Certified bond orders and spin densities of a seven-site cluster with 10 bonds in the Hubbard model

The seven sites have one orbital each, and the 10 bonds are 1–2–3–4–5–6, 1–3, 1–7, 3–6, 3–7 and 4–6. The Hamiltonian is H = −t Σ hᵢⱼ + U Σ nᵢ↑nᵢ↓, where hᵢⱼ = Σσ (c†ᵢσ cⱼσ + h.c.) hops along a bond. Here t = −1 and U = 3, so energies are in units of |t|.

Consider the lowest state of this finite lattice model with five electrons and total spin S = Sᶻ = 1/2, or the equal mixture if there are several. We bound its expectation values of 12 local operators X, such as h₁₃, Sᶻ₄, n₅↑n₅↓ and S₁·S₂. A bond's order is ⟨hᵢⱼ⟩/2.

Bounds are rounded outwards (lower ones down, upper ones up, after a tiny safety margin that can shift even round values). Ratios and percentages come from the printed numbers.

The one-electron levels are −2, −1.369, −1, −0.526, 0, 1.788 and 3.107, so five free electrons leave an open shell, with one in the orbital at −1. Site by site, the frontier orbital is (0, 0, 0, 0.71, 0, −0.71, 0) at −1. A Lanczos vector of spin 1/2 over 735 determinants shows that the lowest doublet has ⟨H⟩ ≤ −6.1162, against −5.6147 for the best determinant found, a correlation energy of 0.5015. So that doublet's ⟨X⟩ lies between the least and greatest values over all moments that obey its ceiling on ⟨H⟩, make ⟨A†B⟩ a positive semidefinite matrix, and have ⟨A†Z⟩ = 0 for Z = Σnᵢ − 5 and the total Sᶻ − 1/2 and S⁺. They are also invariant under the four permutations of the sites that preserve H. A and B run over 1, cᵢσ, nᵢ, nᵢ↑nᵢ↓, cᵢ↑cᵢ↓ and the spins Sᵢ and the families below, together with adjoints, spin-rotated images and i ↔ j.

level | added | moments | ⟨H⟩ ≥ | room under the ceiling | room/correlation energy | seconds for all X
1 | nᵢ↓cᵢ↑ on the 7 sites | 233 | −6.6094 | 0.4932 | 98% | 2.0
2 | Sᶻᵢcⱼ↑ + S⁻ᵢcⱼ↓ on the 10 bonds | 537 | −6.2300 | 0.1138 | 23% | 7.8
3 | Sᶻᵢcₖ↑ + S⁻ᵢcₖ↓ on the 8 pairs i, k two bonds apart; c†c and cc on all 21 pairs (the D, Q and G conditions); c†ⱼ↓cᵢ↑cᵢ↓ on the 10 bonds | 1733 | −6.1385 | 0.0223 | 4.4% | 120
4 | stationarity conditions, ⟨[H, A†B]⟩ = 0, true of any eigenstate, for A and B of the form cᵢ↑ or nᵢ↓cᵢ↑ | 1753 | −6.1370 | 0.0208 | 4.1% | 130

Each end of each interval on ⟨X⟩ has its own verified certificate.

X | free electrons | level 1 | level 2 | level 3 | level 4 | symmetry-averaged trial state
h₁₂ | −1.213 | [−1.33, −0.27] | [−1.19, −0.63] | [−1.096, −0.852] | [−1.043, −0.921] | −0.996
h₁₃ | −0.417 | [−1.16, 0.52] | [−0.69, 0.09] | [−0.402, −0.093] | [−0.299, −0.191] | −0.247
h₂₃ | −0.645 | [−1.17, −0.06] | [−0.97, −0.38] | [−0.820, −0.549] | [−0.752, −0.626] | −0.684
h₃₄ | −0.981 | [−1.12, −0.19] | [−0.95, −0.53] | [−0.844, −0.658] | [−0.791, −0.709] | −0.760
h₄₅ | −0.593 | [−1.18, −0.27] | [−0.94, −0.56] | [−0.809, −0.661] | [−0.763, −0.709] | −0.734
h₁₃ − h₁₂ | 0.796 | [−0.69, 1.61] | [0.06, 1.15] | [0.511, 0.943] | [0.647, 0.822] | 0.749
Sᶻ₃ | 0.000 | [−0.24, 0.39] | [−0.20, 0.20] | [−0.080, 0.012] | [−0.064, −0.009] | −0.043
Sᶻ₄ | 0.250 | [−0.22, 0.34] | [0.01, 0.32] | [0.233, 0.284] | [0.239, 0.278] | 0.273
n₃↑n₃↓ | 0.217 | [−0.01, 0.31] | [0.017, 0.187] | [0.0476, 0.1236] | [0.0711, 0.0965] | 0.0852
n₅↑n₅↓ | 0.027 | [−0.01, 0.21] | [−0.001, 0.087] | [0.0034, 0.0404] | [0.0122, 0.0265] | 0.0176
S₁·S₂ | −0.138 | [−0.61, 0.59] | [−0.28, 0.01] | [−0.182, −0.104] | [−0.166, −0.121] | −0.146
S₄·S₆ | 0.074 | [−0.69, 0.69] | [−0.08, 0.15] | [0.069, 0.122] | [0.074, 0.110] | 0.104

Level 2 proves that ⟨h₁₃⟩ > ⟨h₁₂⟩. Level 4 proves that the spin density on site 3 is negative. Subtracting level 4's intervals of h₁₃ and h₁₂ would give [0.622, 0.852], 1.31 times as wide as bounding the difference itself. Stationarity narrows the intervals by 24% for Sᶻ₄ up to 67% for n₃↑n₃↓.

A worse trial state raises the ceiling. At level 3 the interval for h₁₂ then grows like this:

ceiling raised by | room | interval | width/√room
0 | 0.0223 | [−1.096, −0.852] | 1.6
0.02 | 0.0423 | [−1.135, −0.800] | 1.6
0.07 | 0.0923 | [−1.197, −0.706] | 1.6
0.3 | 0.3223 | [−1.323, −0.441] | 1.6

From the first row to the third, the width goes as the room to the power 0.49, near the ½ expected if the least energy at fixed ⟨X⟩ is quadratic in ⟨X⟩.